Grand potential of free fermions on the square-kagome lattice with two types of bond at T = 1

The infinite square-kagome lattice has sites A to F in each cell (r₁,r₂). With a bare letter meaning cell 0, the bonds of type 1 are the translates of A–C, A–D, A–F(0,−1), B–C(1,0), B–E, B–F(0,−1), C–D, C–E(−1,0), D–F and E–F; those of type 2 are the translates of A–B and D–E. Spinless fermions hop with the one-particle matrix h, whose elements are −1 on type 1 and −2 on type 2, at zero chemical potential. With Boltzmann's constant 1, bound W = −T ln 2 − Ω, where Ω is the grand potential per site.

Bounds are rounded outwards (lower ones down, upper ones up), and the gaps between them come from the printed numbers.

Over h's eigenvalues ε, Ω = ⟨ε⟩/2 − T⟨ln 2cosh(ε/2T)⟩. So W is the mean of g(x) = ln cosh((1/2)√x) over the spectrum of x = h². As a sum of T ln(1 + x/ν²) over Matsubara frequencies ν, g has derivatives of alternating sign. The largest absolute row sum of h is 5, so x ≤ 25.

Summing the squares in a row of hᵏ gives the diagonal of h²ᵏ.
At A, B, D and E, h²: 2² + 3×1² = 7; h⁴: 7² + 4² + 2×2² + 8×1² = 81; h⁶: 22² + 17² + 2×10² + 2×6² + 2×5² + 2×4² + 6×2² + 8×1² = 1159.
At C, h²: 4×1² = 4; h⁴: 4² + 4×2² + 8×1² = 40; h⁶: 4×10² + 4×5² + 3×4² + 4×3² + 8×1² = 592; h⁸: 40² + 4×32² + 4×27² + 4×17² + 2×10² + 8×5² + 4×4² + 2×2² + 12×1² = 10252.
At F, h²: 4×1² = 4; h⁴: 4² + 4×2² + 8×1² = 40; h⁶: 4×10² + 8² + 4×5² + 4×3² + 2×2² + 8×1² = 616; h⁸: 40² + 4×36² + 4×25² + 4×17² + 2×10² + 8×4² + 14×2² + 4×1² = 10828.

For k = 0, 1, …, the moments mₖ = ⟨xᵏ⟩ begin 1, 6, 202/3, 974, 47930/3, 843478/3, 15490222/3, 97512078. The means of (25 − x)xᵏ begin 19, 248/3, 2128/3, 25120/3, 354772/3, 1865576.

A Gauss, Radau or Lobatto rule replaces the spectrum by a few weighted nodes with the same moments up to order K, fixing none, one or both ends of x's range as nodes. The others are the roots of a polynomial that is orthogonal under the weight which vanishes at those ends. The rule integrates a Hermite interpolant of g, whose remainder has one sign, so rules with a node at 0 give lower bounds and the others upper bounds.
K = 1: Lobatto gives (19/25) g(0) + (6/25) g(25), so W ≥ 0.435.
   Gauss gives g(6), so W ≤ 0.615.
K = 2: Radau gives (47/101) g(0) + (54/101) g(101/9), so W ≥ 0.543.
   Radau gives 0.9201 g(248/57) + (94/1177) g(25) ≈ 0.430 + 0.145, so W ≤ 0.575.
K = 3: Lobatto gives 0.3746 g(0) + 0.58675 g(266/31) + 0.03861 g(25) ≈ 0 + 0.4832 + 0.0700, so W ≥ 0.5532.
   Gauss, from the roots of 141x² − 2565x + 5896, gives 0.741982 g(2.69911) + 0.25802 g(15.492) ≈ 0.22640 + 0.33393, so W ≤ 0.5604.
K = 4: Radau, from the roots of 737x² − 17031x + 71486, gives 0.26473 g(0) + 0.57415 g(5.512) + 0.16112 g(17.60) ≈ 0 + 0.3284 + 0.2287, so W ≥ 0.5571.
   Radau, from the roots of 3737x² − 56506x + 106336, gives 0.66635 g(2.2027) + 0.31526 g(12.918) + 0.018386 g(25) ≈ 0.1688 + 0.3566 + 0.0333, so W ≤ 0.5587.
K = 5: Lobatto, from the roots of 53168x² − 1079003x + 3873138, gives 0.2283 g(0) + 0.5606220 g(4.659244) + 0.201712 g(15.6350) + 0.0093664 g(25) ≈ 0 + 0.277741 + 0.262811 + 0.016987, so W ≥ 0.55753.
   Gauss, from the roots of 113548x³ − 3304515x² + 23394559x − 28459096, gives 0.53018 g(1.5296) + 0.360715 g(8.66709) + 0.109104 g(18.9057) ≈ 0.095500 + 0.299453 + 0.162973, so W ≤ 0.55793.

Gaps are relative to the last row's midpoint, W ≈ 0.558, and K = 9 is skipped.
K | W ≥ | W ≤ | gap/W
6 | 0.557762 | 0.557850 | 0.016%
7 | 0.557790 | 0.557814 | 0.0043%
8 | 0.5578022 | 0.5578082 | 0.0011%
10 | 0.55780421 | 0.55780459 | 6.8×10⁻⁵%
These rules and 20 exact moments took 0.3 s. The high-temperature series begins 3/4 − 101/288 + 487/1440 − 81481/193536 ≈ 0.3165. At K = 8, knowing only x ≤ 50 gives W ≤ 0.5578109, and having no ceiling W ≤ 0.5578140, which multiply the gap by 1.5 and 2.0.

The derivatives of ½√x tanh(√x/2T) and of √x alternate too. At K = 10, the first gives the energy −0.8884717 ≤ ⟨H − μN⟩ ≤ −0.8884671 per site, hence for the entropy s = (⟨H − μN⟩ − Ω)/T, 0.3624796 ≤ s ≤ 0.3624847. The second gives −1.087 ≤ Ω ≤ −1.070 at T = 0.